Two electrons on a ring with a sideways force

Two electrons (ħ = m = 1) move in the continuum on a ring of circumference 4, with −2 ≤ x ≤ 2, in the potential v(x) = −0.2 cos(πx/2). They have the softened Coulomb repulsion w(r) = 1/√(r² + 0.0625) along the chord r = (4/π)|sin(πΔx/4)|. E is the lowest singlet without flux. What does a flux Φ of half a quantum do?

Bounds, including those on w and one-electron levels, are rounded outwards (lower ones down, upper ones up). Gaps come from the printed numbers.

The lowest one-electron levels are:
Φ | orbital | free wavenumber | energy to first order in v | certified at least
0 | 1 | 0 | 0 + 0 | −0.017
0 | 2, 3 | ±(1/2)π | 1.234 + 0 ± 0 | 1.230, 1.247
0 | 4, 5 | ±π | 4.935 + 0 ± 0 | 4.935, 4.935
½ | 1, 2 | ±(1/4)π | 0.308 + 0 ± 0.100 | 0.204, 0.404
Dropping w gives E ≥ −2 × 0.017 = −0.034, and w ≥ w(4/π) ≥ 0.770 raises that to 0.736.

A preliminary trial state gives E ≤ 1.28. Bazley's inequality w ≥ P[P(w + c)⁻¹P]⁻¹P − c holds for any projection P and shift c > 0. If P keeps the orbital products with energy under the cutoff 1.28 + c, all others stay at or above 1.28, and a finite matrix gives the bound. For the orbitals (1,1) alone, ⟨w⟩ ≈ 1.525 would become 1/0.228705 − 3 ≈ 1.372 at c = 3. The cutoff 4.28 keeps six singlets and gives 1.267.

Rayleigh–Ritz gives upper bounds, and gaps are relative to w's effect, 1.31.
c | cutoff | states | lower | upper | gap | time
3 | 4.28 | 6 | 1.267 | 1.282 | 1.1% | 40 ms
10 | 11.28 | 17 | 1.2752 | 1.2772 | 0.15% | 50 ms
30 | 31.28 | 44 | 1.27623 | 1.27648 | 0.019% | 50 ms
So 1.27623 ≤ E ≤ 1.27648.

The same method encloses the other states.
state | bound without w | main orbitals and weight | lower | upper | minus E
lowest triplet at Φ = 0 | 1.213 | (1,2), over 99% | 2.157780 | 2.157825 | [0.881300, 0.881595]
lowest singlet at Φ = ½ | 0.408 | (1,1), 69% | 1.86131 | 1.86160 | [0.58483, 0.58537]
lowest triplet at Φ = ½ | 0.608 | (1,2), over 99% | 1.548661 | 1.548704 | [0.272181, 0.272474]
The flux raises the ground state by between 0.272181 and 0.272474. The ground state is a singlet at Φ = 0 and a triplet at Φ = ½.

Other repulsions give:
w | ground state at Φ = 0 | at Φ = ½ | shift
0.1/√(r² + 0.0625) | singlet [0.11777, 0.11779] | singlet [0.58651, 0.58653] | [0.46872, 0.46876]
0.25/√(r² + 0.0625) | singlet [0.33302, 0.33308] | singlet [0.83727, 0.83734] | [0.50419, 0.50432]
0.5/√(r² + 0.0625) | singlet [0.66927, 0.66942] | triplet [1.08198, 1.08200] | [0.41256, 0.41273]
1.5/√(r² + 0.0625) | singlet [1.82407, 1.82434] | triplet [2.00970, 2.00978] | [0.18536, 0.18571]